A sum of squares for the Hubbard model on a triangle with a tail

The operator cᵢσ removes an electron of spin σ, with nᵢσ = c†ᵢσcᵢσ and nᵢ = nᵢ↑ + nᵢ↓. Summing over both spins, over all sites and over the bonds 1–2, 1–3, 2–3, 3–4, H = −Σ t(c†ᵢσcⱼσ + h.c.) + Σ U nᵢ↑nᵢ↓. There are N particles. Enclose the lowest eigenvalue E₀ for
  (a) t = −1; U = 8; N = 2
  (b) t = 3 on 1–2 and −2 elsewhere; U = 3; N = 3

Bounds are rounded outwards (lower ones down, upper ones up). Unless stated otherwise, percentages come from the rounded numbers as printed.

(a) The aim is to write the energy as a constant plus squares A†A, whose means cannot be negative. H is unchanged by complex conjugation, ↑ ↔ ↓ and the site permutation (1 2). Average the ground state over the group that these generate, and write ≃ between operators that then have equal means. Then H ≃ 4c†₁↑c₂↑ + 8c†₁↑c₃↑ + 4c†₃↑c₄↑ + 16n₁↑n₁↓ + 8n₃↑n₃↓ + 8n₄↑n₄↓. Take
  A₁ = c₁↑ + c₂↑ + c₃↑
    A₁†A₁ = n₁↑ + n₂↑ + n₃↑ + (c†₁↑c₂↑ + c†₁↑c₃↑ + c†₂↑c₃↑ + h.c.) ≃ 2n₁↑ + n₃↑ + 2c†₁↑c₂↑ + 4c†₁↑c₃↑
  A₂ = 6n₃↓ − 2n₄↑ − 5n₄↓ − c†₃↑c₄↑ + 9c†₃↓c₄↓ − c†₄↑c₃↑ − 3c†₄↓c₃↓ + 4n₃↑n₃↓ − 2n₄↑n₄↓
    A₂†A₂ = n₃↑ + 45n₃↓ + 5n₄↑ + 106n₄↓ + 64n₃↑n₃↓ − 2n₃↑n₄↑ − 24n₃↓n₄↑ − 150n₃↓n₄↓ + 52n₄↑n₄↓ − 16n₃↑n₃↓n₄↑ − 40n₃↑n₃↓n₄↓ − 24n₃↓n₄↑n₄↓ − 16n₃↑n₃↓n₄↑n₄↓ + (2c†₃↑c₄↑ + 69c†₃↓c₄↓ + 36n₃↑c†₃↓c₄↓ − 16n₃↓c†₃↑c₄↑ − 6n₄↑c†₃↓c₄↓ + 12n₄↓c†₃↑c₄↑ − 6c†₃↑c†₃↓c₄↓c₄↑ + 6c†₃↑c†₄↓c₄↑c₃↓ + h.c.) ≃ 46n₃↑ + 111n₄↑ + 142c†₃↑c₄↑ + 64n₃↑n₃↓ − 152n₃↑n₄↑ − 24n₃↑n₄↓ + 52n₄↑n₄↓ + 40n₃↑c†₃↓c₄↓ + 12n₄↑c†₃↓c₄↓ − 12c†₃↑c†₃↓c₄↓c₄↑ + 12c†₃↑c†₄↓c₄↑c₃↓ − 56n₃↑n₃↓n₄↑ − 24n₃↑n₄↑n₄↓ − 16n₃↑n₃↓n₄↑n₄↓
  A₃ = 4c†₃↑c†₃↓ − 3c†₃↑c†₄↓ + 2c†₃↓c†₄↑ + c†₄↑c†₄↓ (a Q condition, as squares of pairs c†c† are called)
    A₃†A₃ = 30 − 25n₃↑ − 20n₃↓ − 5n₄↑ − 10n₄↓ + 16n₃↑n₃↓ + 9n₃↑n₄↓ + 4n₃↓n₄↑ + n₄↑n₄↓ + (11c†₃↑c₄↑ + 14c†₃↓c₄↓ − 12n₃↑c†₃↓c₄↓ − 8n₃↓c†₃↑c₄↑ − 2n₄↑c†₃↓c₄↓ − 3n₄↓c†₃↑c₄↑ + 4c†₃↑c†₃↓c₄↓c₄↑ − 6c†₃↑c†₄↓c₄↑c₃↓ + h.c.) ≃ 30 − 45n₃↑ − 15n₄↑ + 50c†₃↑c₄↑ + 16n₃↑n₃↓ + 13n₃↑n₄↓ + n₄↑n₄↓ − 40n₃↑c†₃↓c₄↓ − 10n₄↑c†₃↓c₄↓ + 8c†₃↑c†₃↓c₄↓c₄↑ − 12c†₃↑c†₄↓c₄↑c₃↓
  (Σn − 2) ≃ −2 + 4n₁↑ + 2n₃↑ + 2n₄↑, whose mean is 0
Let W = 96A₁†A₁ + A₂†A₂ + A₃†A₃ − 48(Σn − 2), and compare it with the energy term by term:
operator | coefficient in W | in 48H
c†₁↑c₂↑ | 96·2 = 192 | 192
c†₁↑c₃↑ | 96·4 = 384 | 384
c†₃↑c₄↑ | 142 + 50 = 192 | 192
n₁↑n₁↓ | 0 | 768
n₃↑n₃↓ | 64 + 16 = 80 | 384
n₄↑n₄↓ | 52 + 1 = 53 | 384
n₁↑ | 96·2 − 48·4 = 0 | 0
n₃↑ | 96 + 46 − 45 − 48·2 = 1 | 0
n₃↑n₄↓ | −24 + 13 = −11 | 0
n₃↑n₄↑ | −152 | 0
n₃↑c†₃↓c₄↓ | 40 − 40 = 0 | 0
n₃↑n₄↑n₄↓ | −24 | 0
n₄↑ | 111 − 15 − 48·2 = 0 | 0
n₄↑c†₃↓c₄↓ | 12 − 10 = 2 | 0
n₃↑n₃↓n₄↑ | −56 | 0
c†₃↑c†₄↓c₄↑c₃↓ | 12 − 12 = 0 | 0
c†₃↑c†₃↓c₄↓c₄↑ | −12 + 8 = −4 | 0
n₃↑n₃↓n₄↑n₄↓ | −16 | 0
1 | 30 − 48·(−2) = 126 | 0
So 48H ≃ W − 126 − n₃↑ + 768n₁↑n₁↓ + 304n₃↑n₃↓ + 152n₃↑n₄↑ + 11n₃↑n₄↓ + 331n₄↑n₄↓ − 2n₄↑c†₃↓c₄↓ + 4c†₃↑c†₃↓c₄↓c₄↑ + 56n₃↑n₃↓n₄↑ + 24n₃↑n₄↑n₄↓ + 16n₃↑n₃↓n₄↑n₄↓. As ⟨W⟩ ≥ 0 and products of n's have means in [0, 1] and the other terms in [−½, ½], E₀ ≥ (−126 − 1 − 1 − 2)/48 = −65/24 ≥ −2.7084.

For an upper bound, take the state (unnormalized; a ket lists its sites' occupations 0, ↑, ↓ or 2, and its own creation operators stand in the order of those sites, ↑ before ↓):
  3|↑↓00⟩ − 4|↑0↓0⟩ + 3|↑00↓⟩ + 3|↓↑00⟩ − 4|↓0↑0⟩ + 3|↓00↑⟩ + 4|0↑↓0⟩ − 3|0↑0↓⟩ + 4|0↓↑0⟩ − 3|0↓0↑⟩ on sites 1, 2, 3 and 4, with ⟨c†₁↑c₂↑⟩ = ⟨c†₁↓c₂↓⟩ = −25/118, ⟨c†₁↑c₃↑⟩ = ⟨c†₁↓c₃↓⟩ = ⟨c†₂↑c₃↑⟩ = ⟨c†₂↓c₃↓⟩ = −6/59, ⟨c†₃↑c₄↑⟩ = ⟨c†₃↓c₄↓⟩ = −12/59, ⟨n₁↑n₁↓⟩ = ⟨n₂↑n₂↓⟩ = ⟨n₃↑n₃↓⟩ = ⟨n₄↑n₄↓⟩ = 0
This gives 4·(−25/118) + 8·(−6/59) + 4·(−12/59) = −146/59 from the hopping and 0 from the interaction. So ⟨H⟩ = −146/59 ≤ −2.4745.

Hence −2.7084 ≤ E₀ ≤ −2.4745, a gap of 9.5% of the energy that the trial state gains by hopping (2.475). Numerically (uncertified) E₀ ≈ −2.4812, so the lower bound has 97% of the slack. Of the unrounded lower bound's slack in the ground state, in shares rounded to add up, the squares in turn hold 9%, 2%, 55%, and the leftover terms 34%.

(b) Average as before. Then H ≃ −12c†₁↑c₂↑ + 16c†₁↑c₃↑ + 8c†₃↑c₄↑ + 6n₁↑n₁↓ + 3n₃↑n₃↓ + 3n₄↑n₄↓. Take
  A₁ = 2c₁↑ + 3c₃↑ + 2c₄↑
    A₁†A₁ = 4n₁↑ + 9n₃↑ + 4n₄↑ + (6c†₁↑c₃↑ + 4c†₁↑c₄↑ + 6c†₃↑c₄↑ + h.c.) ≃ 4n₁↑ + 9n₃↑ + 4n₄↑ + 12c†₁↑c₃↑ + 8c†₁↑c₄↑ + 12c†₃↑c₄↑
  A₂ = 4c†₁↑ + 4c†₂↑ − 5c†₃↑ + 2c†₄↑
    A₂†A₂ = 61 − 16n₁↑ − 16n₂↑ − 25n₃↑ − 4n₄↑ − (16c†₁↑c₂↑ − 20c†₁↑c₃↑ + 8c†₁↑c₄↑ − 20c†₂↑c₃↑ + 8c†₂↑c₄↑ − 10c†₃↑c₄↑ + h.c.) ≃ 61 − 32n₁↑ − 25n₃↑ − 4n₄↑ − 32c†₁↑c₂↑ + 80c†₁↑c₃↑ − 32c†₁↑c₄↑ + 20c†₃↑c₄↑
  A₃ = 6n₁↑ − 7c†₁↑c₂↑ + 5n₁↑n₁↓
    A₃†A₃ = 36n₁↑ + 49n₂↑ + 85n₁↑n₁↓ − 49n₁↑n₂↑ − (42c†₁↑c₂↑ + 35n₁↓c†₁↑c₂↑ + h.c.) ≃ 85n₁↑ − 84c†₁↑c₂↑ + 85n₁↑n₁↓ − 49n₁↑n₂↑ − 70n₁↑c†₁↓c₂↓
  A₄ = 8 − 5n₁↓ − 9n₂↓ − 5c†₁↑c₂↑ − 5c†₂↑c₁↑ − 3c†₂↓c₃↓ + 3c†₃↓c₂↓ (a G condition, as squares of one-body operators are called)
    A₄†A₄ = 64 + 25n₁↑ − 55n₁↓ + 25n₂↑ − 54n₂↓ + 9n₃↓ − 50n₁↑n₂↑ + 90n₁↓n₂↓ − 18n₂↓n₃↓ − (80c†₁↑c₂↑ − 27c†₂↓c₃↓ − 50n₁↓c†₁↑c₂↑ − 90n₂↓c†₁↑c₂↑ + h.c.) ≃ 64 − 59n₁↑ + 9n₃↑ − 160c†₁↑c₂↑ + 54c†₁↑c₃↑ + 40n₁↑n₂↑ − 18n₁↑n₃↑ + 280n₁↑c†₁↓c₂↓
  (Σn − 3) ≃ −3 + 4n₁↑ + 2n₃↑ + 2n₄↑, whose mean is 0
Let W = 28A₁†A₁ + 7A₂†A₂ + 4A₃†A₃ + A₄†A₄ − 43(Σn − 3):
operator | in W | in 60H
c†₁↑c₂↑ | 7·(−32) + 4·(−84) − 160 = −720 | −720
c†₁↑c₃↑ | 28·12 + 7·80 + 54 = 950 | 960
c†₃↑c₄↑ | 28·12 + 7·20 = 476 | 480
n₁↑n₁↓ | 4·85 = 340 | 360
n₃↑n₃↓ | 0 | 180
n₄↑n₄↓ | 0 | 180
n₁↑ | 28·4 + 7·(−32) + 4·85 − 59 − 43·4 = −3 | 0
c†₁↑c₄↑ | 28·8 + 7·(−32) = 0 | 0
n₃↑ | 28·9 + 7·(−25) + 9 − 43·2 = 0 | 0
n₄↑ | 28·4 + 7·(−4) − 43·2 = −2 | 0
n₁↑n₂↑ | 4·(−49) + 40 = −156 | 0
n₁↑c†₁↓c₂↓ | 4·(−70) + 280 = 0 | 0
n₁↑n₃↑ | −18 | 0
1 | 7·61 + 64 − 43·(−3) = 620 | 0
So 60H ≃ W − 620 + 3n₁↑ + 2n₄↑ + 10c†₁↑c₃↑ + 4c†₃↑c₄↑ + 20n₁↑n₁↓ + 156n₁↑n₂↑ + 18n₁↑n₃↑ + 180n₃↑n₃↓ + 180n₄↑n₄↓. Thus E₀ ≥ (−620 − 5 − 2)/60 = −10.45.

For an upper bound, take the product:
  6|200⟩ + 7|↑↓0⟩ − 6|↑0↓⟩ − 7|↓↑0⟩ + 6|↓0↑⟩ + 6|020⟩ − 6|0↑↓⟩ + 6|0↓↑⟩ + 4|002⟩ on sites 1, 2 and 3, with ⟨c†₁↑c₂↑⟩ = ⟨c†₁↓c₂↓⟩ = 4/11, ⟨c†₁↑c₃↑⟩ = ⟨c†₁↓c₃↓⟩ = ⟨c†₂↑c₃↑⟩ = ⟨c†₂↓c₃↓⟩ = −17/55, ⟨n₁↑n₁↓⟩ = ⟨n₂↑n₂↓⟩ = 6/55, ⟨n₃↑n₃↓⟩ = 8/165
  |↑⟩ on site 4
The blocks are created one after another. Between two of them, hopping has mean 0, and densities are independent. This gives −12·(4/11) + 16·(−17/55) = −512/55 from the hopping and 6·(6/55) + 3·(8/165) = 4/5 from the interaction. So ⟨H⟩ = −468/55 ≤ −8.5090.

Hence −10.45 ≤ E₀ ≤ −8.5090, a gap of 21% of the energy that the trial state gains by hopping (9.309). Numerically E₀ ≈ −9.5860, so the upper bound has 55% of the slack. The squares hold 6%, 18%, 6%, 14%, and the leftover terms 56%.